Counting the levels of a potential that changes its power

In the continuum in three dimensions, H = −∇² + V(r) (ħ = 1, mass ½), with V(r) = 0.5r√(1 + r²). For E = 13, 10 and 7, limit the number N(ℓ) of levels below E with angular momentum ℓ, and the total Σ(2ℓ + 1)N(ℓ).

Limits and their constants are rounded outwards to the digits shown (lower ones down, upper ones up), before being turned into whole counts. The tables' limits and the percentages come from the printed numbers.

In t = ln r, N(ℓ) counts the levels of −d²/dt² − q below −λ², where λ = ℓ + ½ and q = r²(E − V). At E = 13, q = 13r² − 0.5r³√(1 + r²), which peaks at r ≈ 3.6 and vanishes at 5.05. As q ≤ 81.35 ≤ 9.5², only ℓ ≤ 8 can count (Hardy). Each nodal interval needs its own share of ∫q₊^p dt, where q₊ = max(q, 0) (Bargmann for p = 1, otherwise Glaser–Martin–Grosse–Thirring):
∫q₊ dt ≈ 81.411, times 1/2, gives N ≤ 40.71/λ
∫q₊² dt ≈ 4413.4, times 3/16, gives N ≤ 827.6/λ³
∫q₊⁴ dt ≈ 2.0021×10⁷, times 945/8192, gives N ≤ 2310000/λ⁷
∫√q₊ dt ≈ 14.185, times 2/π, gives N ≤ 9.04, as V is monotonic (Calogero–Cohn)
Solvable wells in t, with y ∝ r^b, give both limits. Morse's c + A(2y − y²) has ⌈(√A − √(λ² − c))/|b| − ½⌉ levels. A negative count means none. Interval arithmetic proves:
(a) Aimed at ℓ = 6, y = (r/3.6)² allows q ≥ −6.3 + 87(2y − y²), so N ≥ ⌈4.163 − √(λ² + 6.3)/2⌉.
(b) Aimed at ℓ = 0, y = (r/3.4)² allows q ≥ 73(2y − y²), so N ≥ ⌈3.772 − λ/2⌉.
(c) Aimed at ℓ = 0, y = (r/3.6)² allows q ≤ 0.01 + 83(2y − y²), so N ≤ ⌈4.056 − √(λ² − 0.01)/2⌉.
The table has the three integral limits that depend on λ, which are to be rounded down, and the lettered ones, which are to be rounded up. Then come the range that all the limits prove, Calogero and Cohn's included, and the true N from a validated node count.
ℓ | p=1 | p=2 | p=4 | (a) | (b) | (c) | proved | N
0 | 81.5 | 6630 | 296000000 | 2.88 | 3.52 | 3.82 | 4 | 4
1 | 27.2 | 246 | 136000 | 2.70 | 3.02 | 3.31 | 4 | 4
2 | 16.3 | 52.97 | 3790 | 2.39 | 2.52 | 2.81 | 3 | 3
3 | 11.7 | 19.4 | 360 | 2.009 | 2.02 | 2.31 | 3 | 3
4 | 9.05 | 9.09 | 61.9 | 1.58 | 1.52 | 1.81 | 2 | 2
5 | 7.41 | 4.98 | 15.2 | 1.14 | 1.02 | 1.31 | 2 | 2
6 | 6.27 | 3.02 | 4.72 | 0.67 | 0.52 | 0.81 | 1 | 1
7 | 5.43 | 1.97 | 1.74 | 0.20 | 0.02 | 0.31 | 1 | 1
8 | 4.79 | 1.35 | 0.73 | −0.27 | −0.48 | −0.19 | 0 | 0
The total is exactly 4 + 12 + 15 + 21 + 18 + 22 + 13 + 15 = 120. For ℓ ≤ 8, Bargmann alone allows 698, and all the integrals 323. Numerically, as λ rises from ½, N drops at λ ≈ 2.03, 4.02, 6.02 and 8.02. These have Σλ ≈ 20.09 and Σλ³ ≈ 807.3, which are 49% and 98% of their Lieb–Thirring limits, 40.71 and 827.6.

At E = 10, q = 10r² − 0.5r³√(1 + r²), which peaks at r ≈ 3.1 and vanishes at 4.42. As q ≤ 47.6 ≤ 7.5², only ℓ ≤ 6 can count. The integrals are about 47.653, 1511.3, 2346700 and 10.856, so N ≤ 23.83/λ, 283.4/λ³, 270800/λ⁷ and 6.92.
(a) Aimed at ℓ = 0, y = (r/3.1)² allows q ≥ 47(2y − y²), so N ≥ ⌈2.927 − λ/2⌉.
(b) Aimed at ℓ = 0, y = (r/3.2)² allows q ≤ 0.03 + 50(2y − y²), so N ≤ ⌈3.036 − √(λ² − 0.03)/2⌉.
ℓ | p=1 | p=2 | p=4 | (a) | (b) | proved | N
0 | 47.7 | 2270 | 34700000 | 2.67 | 2.81 | 3 | 3
1 | 15.9 | 83.98 | 15900 | 2.17 | 2.30 | 3 | 3
2 | 9.54 | 18.2 | 444 | 1.67 | 1.79 | 2 | 2
3 | 6.81 | 6.61 | 42.1 | 1.17 | 1.29 | 2 | 2
4 | 5.30 | 3.12 | 7.25 | 0.67 | 0.79 | 1 | 1
5 | 4.34 | 1.71 | 1.78 | 0.17 | 0.29 | 1 | 1
6 | 3.67 | 1.04 | 0.56 | −0.33 | −0.21 | 0 | 0
The total is exactly 3 + 9 + 10 + 14 + 9 + 11 = 56.

At E = 7, q = 7r² − 0.5r³√(1 + r²), which peaks at r ≈ 2.6 and vanishes at 3.68. As q ≤ 22.84 ≤ 5.5², only ℓ ≤ 4 can count. The integrals are about 22.891, 348.35, 124570 and 7.5289, so N ≤ 11.45/λ, 65.32/λ³, 14370/λ⁷ and 4.80.
(a) Aimed at ℓ = 0, y = (r/2.6)² allows q ≥ −0.17 + 23(2y − y²), so N ≥ ⌈1.897 − √(λ² + 0.17)/2⌉.
(b) Aimed at ℓ = 3, y = (r/2.6)² allows q ≤ 0.85 + 22(2y − y²), so N ≤ ⌈1.846 − √(λ² − 0.85)/2⌉ for λ² > 0.85.
(c) Aimed at ℓ = 0, y = (r/2.7)² allows q ≤ 0.01 + 25(2y − y²), so N ≤ ⌈2.000 − √(λ² − 0.01)/2⌉.
ℓ | p=1 | p=2 | p=4 | (a) | (b) | (c) | proved | N
0 | 22.9 | 523 | 1840000 | 1.57 | none | 1.76 | 2 | 2
1 | 7.64 | 19.4 | 842 | 1.11 | 1.26 | 1.26 | 2 | 2
2 | 4.58 | 4.19 | 23.6 | 0.63 | 0.69 | 0.76 | 1 | 1
3 | 3.28 | 1.53 | 2.24 | 0.13 | 0.16 | 0.26 | 1 | 1
4 | 2.55 | 0.72 | 0.39 | −0.37 | −0.35 | −0.24 | 0 | 0
The total is exactly 2 + 6 + 5 + 7 = 20.